Lehmann's bounds on three ¹A₁ levels of Li₂H₂⁶⁺ (pair of crossed bonds R apart, R = 1.25 bohr)

Two electrons move in the continuum around fixed nuclei: the bonds Li(1)–Li(2) and H(1)–H(2) have length R and are perpendicular to each other and to the line between their midpoints, which are R apart, where R = 1.25. In atomic units Ĥ = h₁ + h₂ + 1/r₁₂, with h = −∇²/2 − 3/r_Li(1) − 3/r_Li(2) − 1/r_H(1) − 1/r_H(2). Energies omit the nuclear repulsion, 1/1.25 + 9/1.25 + 4·3/1.531 ≈ 15.838. The point group is C2v, with Li(1) at (0.63, 0, −0.31), Li(2) at (−0.63, 0, −0.31), H(1) at (0, 0.63, 0.94) and H(2) at (0, −0.63, 0.94). In the sector ¹A₁ (totally symmetric), the levels are E₀ ≤ E₁ ≤ …, with each multiplet counted once. Enclose the lowest few together.

Energy bounds are rounded outwards (lower ones and ρ down, upper ones up), and certified gaps are rounded up. Heights above E₀ and their percentages come from the printed bounds.

The states of h below −1.48 are counted by the eigenvalues above 1 of its Birman–Schwinger kernel. Expanding that in 2024 Sturmians, with a bound on the rest, shows that eigenvalue number 30 is at most 0.978, so there are only 29: 12×a₁ + 7×b₁ + 7×b₂ + 3×a₂. Gaussian orbitals |i⟩ approximate those, and 3×a₁ + 2×b₁ + b₂ + a₂ more allow for correlation. Bounds on their residuals prove h ≥ Σ eᵢ|i⟩⟨i| − 1.48(1 − P), where P projects on all 36. These are the main ones used below, with their radius about the centre of charge, their mean inverse distance from each kind of centre (which shows where they sit) and their e:

orbital | √⟨r²⟩ | ⟨1/r_Li(1)⟩ | ⟨1/r_H(1)⟩ | e
1a₁ | 0.793 | 1.88 | 0.70 | −8.757
1b₁ | 0.894 | 2.04 | 0.65 | −7.598
2a₁ | 1.15 | 0.88 | 1.19 | −5.210
3a₁ | 1.6 | 0.88 | 0.58 | −3.793
4a₁ | 1.5 | 0.96 | 0.59 | −3.704
5a₁ | 1.7 | 0.67 | 0.73 | −3.076
6a₁ | 2.2 | 0.56 | 0.59 | −2.653

Without repulsion a configuration has its bare energy, the sum of its e. A state with an electron outside P is only known to lie above −8.757 − 1.48 = −10.237, a ceiling on every bound from these orbitals. Bazley's projection restores part of the repulsion: by Cauchy–Schwarz, 1/r₁₂ is at least the operator that is (Q r₁₂ Q)⁻¹ on a set Q of configurations and 0 elsewhere, so that replacement lowers every level.

Alone in Q, a configuration is lifted by 1/⟨r₁₂⟩, which is less than its true ⟨1/r₁₂⟩, while the others stay at their bare energies. The lowest few are:

sector | configuration | bare | ⟨r₁₂⟩ | bare + 1/⟨r₁₂⟩ | ⟨1/r₁₂⟩
¹A₁ | (1a₁)² | −8.757 − 8.757 = −17.514 | 0.9568 | −16.47 | 1.42
¹A₁ | (1b₁)² | −7.598 − 7.598 = −15.196 | 1.062 | −14.25 | 1.42
¹A₁ | 1a₁ 2a₁ | −8.757 − 5.210 = −13.967 | 1.335 | −13.22 | 0.953
¹A₁ | 1a₁ 3a₁ | −8.757 − 3.793 = −12.550 | 1.514 | −11.89 | 0.879
¹A₁ | 1a₁ 4a₁ | −8.757 − 3.704 = −12.461 | 1.460 | −11.78 | 1.01
¹A₁ | 1a₁ 5a₁ | −8.757 − 3.076 = −11.833 | 1.807 | −11.28 | 0.689
¹A₁ | 1a₁ 6a₁ | −8.757 − 2.653 = −11.410 | 2.254 | −10.97 | 0.571

That projection supplies a ρ ≤ Eₙ. Take the lowest n Ritz functions ψ of K correlated Gaussians, with upper bounds λ and residuals r = (Ĥ − λ)ψ. If their matrix of (Ĥ − x)(Ĥ − ρ) has k negative eigenvalues, then at least k levels lie between x and ρ, so Eₙ₋ₖ > x. That is Lehmann's bound. Even with half its kinetic energy, h is certified to stay above −14.3. So with T the electrons' kinetic energy and any s > 0, Ĥ + c ≥ (T + s)/2 for c = 28.6 + s/2. Dividing the product by Ĥ + c gives a weighted bound, in which (ρ + c)μ takes the place of ‖r‖² when x is near λ, for a certified μ ≥ 2⟨r|(T + s)⁻¹|r⟩. For comparison, "one by one" estimates the gap from applying that to single functions from the top down, each taking as its ρ the better of the result for the level above and Bazley's bound on it.

¹A₁ has 15·16/2 (a₁⊗a₁) + 9·10/2 (b₁⊗b₁) + 8·9/2 (b₂⊗b₂) + 4·5/2 (a₂⊗a₂) = 211 configurations. With Q made from the lowest orbitals:

orbitals | size of Q | E₀ ≥ | E₁ ≥ | E₂ ≥ | E₃ ≥
1 | 1 | −16.469 | −15.196 | −13.967 | −12.550
2 | 2 | −16.409 | −14.102 | −13.967 | −12.550
3 | 4 | −16.402 | −14.100 | −13.195 | −12.550
4 | 5 | −16.399 | −14.099 | −13.193 | −12.550
6 | 12 | −16.374 | −14.066 | −13.186 | −11.878
9 | 17 | −16.372 | −14.054 | −13.172 | −11.876
13 | 34 | −16.364 | −14.038 | −13.142 | −11.862
29 | 140 | −16.354 | −14.016 | −13.130 | −11.835
32 | 175 | −16.336 | −13.968 | −13.120 | −11.807
36 | 211 | −16.313 | −13.924 | −13.106 | −11.794

Take n = 3, ρ = −11.794, s = 5 and c = 31.1. In brackets is each Ritz value's gap to its weighted lower bound, with both rounded outwards:

K | λ₀ | λ₁ | λ₂ | seconds
12 | −16.193 (0.424) | −13.723 (1.288) | −12.954 (1.852) | 0.3
24 | −16.231 (0.089) | −13.776 (0.285) | −13.012 (0.637) | 0.9
48 | −16.238 (0.017) | −13.787 (0.044) | −13.031 (0.134) | 3.2
96 | −16.2399 (0.0025) | −13.7893 (0.0069) | −13.034 (0.020) | 11
192 | −16.24008 (0.00040) | −13.7896 (0.0013) | −13.0351 (0.0031) | 47
384 | −16.240117 (0.000042) | −13.78965 (0.00015) | −13.03520 (0.00038) | 210

At K = 384, the certified gaps compare with the estimates from the matrix's diagonal alone:

level | ‖r‖²/(ρ − λ) | unweighted gap | μ(ρ + c)/(ρ − λ) | weighted gap | one by one
E₀ | 0.635/4.446117 ≈ 0.14 | 0.15 | 9.49×10⁻⁶·19.306/4.446117 ≈ 4.1×10⁻⁵ | 0.000042 | 6.7×10⁻⁵
E₁ | 0.834/1.99565 ≈ 0.42 | 0.42 | 1.48×10⁻⁵·19.306/1.99565 ≈ 0.00014 | 0.00015 | 0.00035
E₂ | 0.397/1.24120 ≈ 0.32 | 0.32 | 2.37×10⁻⁵·19.306/1.24120 ≈ 0.00037 | 0.00038 | 0.00037

level | leading configurations (uncertified) | best enclosure | height above E₀
E₀ | (1a₁)² 95% | [−16.240159, −16.240117] | —
E₁ | (1b₁)² 89% | [−13.78980, −13.78965] | [2.450317, 2.450509] (±0.0039%)
E₂ | 1a₁ 2a₁ 93% | [−13.03558, −13.03520] | [3.204537, 3.204959] (±0.0066%)